# What squares of pair operators can't prove: 6 electrons in 6 orbitals of phenylacetylene with its C2–C1–H9 angle at 75°

Phenylacetylene (C₈H₆, SMILES C#Cc1ccccc1, with its heavy atoms numbered from the left), with its C2–C1–H9 angle set to 75°. It lies in the xy plane. Bond lengths in Å: C1–C2 1.20; C1–H9 1.05. We keep 6 electrons in 6 localized RHF/6-31G orbitals, and freeze the other 48. Filled in the mean field: 1 = σ(C2–C1–H9), 2 = πz(C1–C2), 3 = sp(C1). Empty: 4 = π*(C1–C2), 5 = πz*(C1–C2), 6 = σ*(C1–H9). Only the repulsion integrals that round to at least 20 millihartree in size are kept, and the mean field of the others is included in h.

H = Σ h_pq E_pq + ½ Σ (pq|rs) (E_pq E_rs − δ_qr E_ps), where E_pq = a†_p↑ a_q↑ + a†_p↓ a_q↓. It is defined by these rounded integrals, in units of 5 millihartree, with h_pq = h_qp and (pq|rs) = (qp|rs) = (rs|pq). Any others are zero.
h11 = −601, h22 = −497, h33 = −517, h44 = −441, h55 = −449, h66 = −417, h13 = −18, h14 = 22, h16 = −41, h25 = −40, h34 = −6, h36 = −17, h46 = 15
(11|11) = 122, (11|22) = 83, (11|33) = 86, (11|44) = 91, (11|55) = 87, (11|66) = 117, (22|22) = 96, (22|33) = 76, (22|44) = 91, (22|55) = 93, (22|66) = 77, (33|33) = 118, (33|44) = 80, (33|55) = 93, (33|66) = 93, (44|44) = 107, (44|55) = 91, (44|66) = 83, (55|55) = 102, (55|66) = 86, (66|66) = 126
(12|12) = 4, (13|13) = 8, (14|14) = 18, (16|16) = 27, (23|23) = 5, (25|25) = 25, (34|34) = 12, (35|35) = 11, (36|36) = 8, (45|45) = 4, (46|46) = 7, (56|56) = 4
(11|13) = 6, (11|14) = −11, (11|16) = −6, (11|25) = 6, (11|34) = −8, (11|36) = 4, (22|13) = −4, (22|14) = 7, (22|16) = 9, (22|25) = −7, (33|13) = 5, (33|14) = −13, (33|16) = 17, (33|25) = 21, (33|34) = 14, (33|36) = 9, (33|46) = −11, (44|13) = −6, (44|14) = 11, (44|16) = 6, (44|25) = −10, (44|34) = −5, (55|16) = 15, (55|25) = 5, (55|36) = 5, (55|46) = −6, (66|13) = 9, (66|14) = −19, (66|16) = −7, (66|25) = 15, (66|36) = 6
(13|14) = −8, (13|25) = 6, (13|36) = 6, (14|25) = −15, (14|34) = −6, (16|25) = 6, (16|34) = 6, (16|36) = 4, (16|46) = −12, (23|35) = 6, (25|34) = 10, (25|36) = 4, (25|46) = −6, (34|46) = −6, (35|56) = 4

Proved bounds are rounded outwards, and gaps and percentages come from the printed numbers. Means, estimates and other approximate numbers below are rounded one at a time, so a list of them can miss its exact total in the last digit, and one that shows as zero may just be small.

A lower bound L on the lowest energy E of 6 electrons is proved by writing H − L as a sum of squares |A|² = A†A, plus terms that vanish for 6 electrons. Suppose that each A is a linear combination of annihilators and products of two annihilators, or is the adjoint of one. These are the D and Q conditions on the two-electron density matrix. How high can L be? It can't exceed the mean of H under any linear rule for taking means that gives 1 the mean 1, those vanishing terms the mean 0, and each such square a nonnegative mean, even if no state has those means. The aim is to build such a rule by hand, with as low an energy as possible, and then to find a square of another type that rules it out.

## How pairs couple

The mean-field determinant Φ = |222000⟩ has the energy −2·601 − 2·497 − 2·517 + 122 + 96 + 118 + 4·83 + 4·86 + 4·76 − 2·4 − 2·8 − 2·5 = −1948. Let P_pp = a_p↓ a_p↑ and P_pq = a_q↓ a_p↑ + a_p↓ a_q↑ remove singlet pairs, and let R_pq = (√2 a_q↑ a_p↑, a_q↓ a_p↑ + a_q↑ a_p↓, √2 a_q↓ a_p↓) remove a triplet pair. Write P12 for P_pq with p = 1 and q = 2, and so on. Each of these operators with p ≠ q is √2 times a normalized one.

H moves a normalized pair from the filled orbitals i, j to the empty orbitals a, b with the amplitude (ia|jb) + (ib|ja) for a singlet and (ia|jb) − (ib|ja) for a triplet, except that each doubly occupied orbital brings a factor 1/√2. Where that factor occurs once, we use 0.7, which keeps the numbers rational and just shrinks that excitation by 1%.

| singlet from | to 44 | to 45 | to 46 | to 55 | to 56 | to 66 |
| --- | --- | --- | --- | --- | --- | --- |
| 11 | 18 | 0 | 0 | 0 | 0 | 27 |
| 12 | 0 | −15 | 0 | 0 | 6 | 0 |
| 13 | −8.4 | 0 | 6 | 0 | 0 | 5.6 |
| 22 | 0 | 0 | 0 | 25 | 0 | 0 |
| 23 | 0 | 10 | 0 | 0 | 4 | 0 |
| 33 | 12 | 0 | 0 | 11 | 0 | 8 |

| triplet from | to 45 | to 46 | to 56 |
| --- | --- | --- | --- |
| 12 | −15 | 0 | −6 |
| 13 | 0 | −6 | 0 |
| 23 | −10 | 0 | 4 |

## A density matrix that no state has

In a real state, each excitation with the amplitude t has to be paid for with a probability t² of being excited. But pair operators can't tell whether several excitations share the same probability. Choose some filled orbitals and as many empty ones, and let Ω be Φ with all the electrons of the first moved into the second. Match the pairs in the first set one-to-one with those in the second, singlets with singlets and triplets with triplets, and let χ be the sum of those pair excitations of Φ, each with the sign that lowers the energy. Then take means with
ρ = (|Φ⟩⟨Φ| + t |χ⟩⟨Φ| + t |Φ⟩⟨χ| + t² |Ω⟩⟨Ω|)/(1 + t²).
With two or more orbitals in each set, this isn't a positive operator. But if A removes two electrons, with the vectors of coefficients x on the chosen filled pairs and y on the chosen empty ones, then |AΦ| ≥ |x|, |AΩ| ≥ |y| and |⟨Aχ|AΦ⟩| ≤ |x||y|. So the mean of |A|² is at least (|x| − t|y|)²/(1 + t²) ≥ 0. The same holds if A adds two, with x and y exchanged, and operators that add or remove one electron don't see χ at all. With v = −⟨χ|H|Φ⟩, which is the sum of the sizes of the matched amplitudes with each triplet counted three times, and Δ for the energy of Ω above Φ, the mean of H lies (2tv − t²Δ)/(1 + t²) below that in Φ. The best t makes this √(Δ²/4 + v²) − Δ/2. Of the choices that empty just one orbital, the table has only the main ones.

| emptied | filled | v for the best matching | Δ | lowering |
| --- | --- | --- | --- | --- |
| 1 | 4 | 18 | 313 | 1.03 |
| 1 | 6 | 27 | 384 | 1.89 |
| 2 | 5 | 25 | 182 | 3.37 |
| 12 | 45 | 18 + 15 + 25 + 3·15 = 103 | 463 | 21.88 |
| 12 | 46 | 27 | 519 | 1.40 |
| 12 | 56 | 27 + 6 + 25 + 3·6 = 76 | 570 | 9.96 |
| 13 | 45 | 18 + 11 = 29 | 521 | 1.61 |
| 13 | 46 | 27 + 6 + 12 + 3·6 = 63 | 557 | 7.04 |
| 13 | 56 | 27 + 11 = 38 | 512 | 2.80 |
| 23 | 45 | 25 + 10 + 12 + 3·10 = 77 | 329 | 17.13 |
| 23 | 46 | 12 | 445 | 0.32 |
| 23 | 56 | 25 + 4 + 8 + 3·4 = 49 | 462 | 5.14 |
| 123 | 456 | 27 + 15 + 6 + 25 + 4 + 12 + 3·15 + 3·6 + 3·4 = 164 | 679 | 37.54 |

The best choice has Ω = |000222⟩ and
χ = (−P66†P11 + 0.5 P45†P12 − 0.5 P46†P13 − P55†P22 − 0.5 P56†P23 − P44†P33 + 0.5 R45†·R12 + 0.5 R46†·R13 − 0.5 R56†·R23) Φ.
The best t is the unrounded lowering divided by v, so take t = 0.23. The mean of H is then −1948 − 39.5209/1.0529 ≤ −1985.53, and no proof from these squares can give a higher L.

For comparison, diagonalizing gives E ≈ −1961.40, and solving the semidefinite program shows that the best such proof gives L ≈ −2019.76 (both computed, not proved). So the true correlation energy is about 13.40, these squares allow 71.76, and ρ accounts for 41% of the difference.

## Looking for a square that it makes negative

The flaw in ρ is that one rare event, Ω, supports many excitations at once. An operator that undoes one electron's excitation can see that, because it meets every pair excitation that this electron is part of. So try squares of A + Σ c B, where A is E_ia, or the spin vector S_ia = ½ a_i† σ a_a with σ the Pauli matrices, and each B is an excitation E_bj or S_bj. Here i and j are among the orbitals that Ω empties, and a and b among those that it fills. Leaving out the factor 1/(1 + t²), the mean of |E_ia|² is 2t², from Ω, that of |E_bj|² is 2, from Φ, and that of E_ia†E_bj is t m, where m = ⟨χ|E_ai E_bj|Φ⟩. Different B have no cross terms. The best coefficients are therefore c = −t m/2, and leave (2 − Σ m²/2) t². For spin vectors, with m = ⟨χ|S_ai·S_bj|Φ⟩, each 2 becomes 1.5.

| A | m | lowest mean, divided by t² |
| --- | --- | --- |
| E14 | 4 with E52, 2 with E63 | −8.00 |
| E16 | −2 with E61, −4 with E43 | −8.00 |
| E25 | 4 with E41, −2 with E52, −4 with E63 | −16.00 |
| E34 | −4 with E61, −2 with E43 | −8.00 |
| E36 | 2 with E41, −4 with E52 | −8.00 |

The lowest mean is exactly zero for the other choices of A, which are E15, E24, E26, E35, S14, S15, S16, S24, S25, S26, S34, S35 and S36.

So ρ fails the G condition. Take the square |E25 − 0.46 E41 + 0.23 E52 + 0.46 E63|². Its values in Φ, between Φ and χ, and in Ω are 0.9522, −4.14 and 2, so its mean is
(0.9522 − 8.28 t + 2 t²)/(1 + t²) ≈ −0.80.
A square can't have a negative mean in any state, so no state, pure or mixed, has the one- and two-electron density matrices of ρ.

## What such squares add to the proof

A square can raise L only if it is negative under every rule that reaches L, and it stays useful in a tight proof only if it is nearly zero in the true ground state. These can pull apart, so beside each of the most negative ones, up to five in all, try the same operators with the coefficients that make it smallest in the ground state. The last column is the rise in the best L when that one square is allowed too (computed, not proved).

| operator to square | mean with ρ | mean in the ground state | rise in L |
| --- | --- | --- | --- |
| E14 − 0.46 E52 − 0.23 E63 | −0.402 | 0.367 | 1.04 |
| E14 − 0.1 E52 − 0.01 E63 | −0.064 | 0.009 | 0.00 |
| E16 + 0.23 E61 + 0.46 E43 | −0.402 | 0.415 | 1.16 |
| E16 + 0.07 E61 + 0.03 E43 | −0.002 | 0.002 | 0.00 |
| E25 − 0.46 E41 + 0.23 E52 + 0.46 E63 | −0.804 | 0.681 | 2.25 |
| E25 − 0.1 E41 + 0.1 E52 + 0.03 E63 | −0.174 | 0.026 | 0.00 |
| E34 + 0.46 E61 + 0.23 E43 | −0.402 | 0.447 | 0.00 |
| E34 + 0.03 E61 + 0.07 E43 | −0.002 | 0.033 | 0.00 |
| E36 − 0.23 E41 + 0.46 E52 | −0.402 | 0.466 | 0.82 |
| E36 − 0.01 E41 + 0.03 E52 | 0.041 | 0.002 | 0.00 |

## Result

It is proved that squares of pair operators alone can't give a bound above −1985.53 for this Hamiltonian, which is about 121 millihartree below the computed E. With all the squares in the last table they would give about −2016.55, and with every square of a one-electron operator (the full G condition) about −1963.58.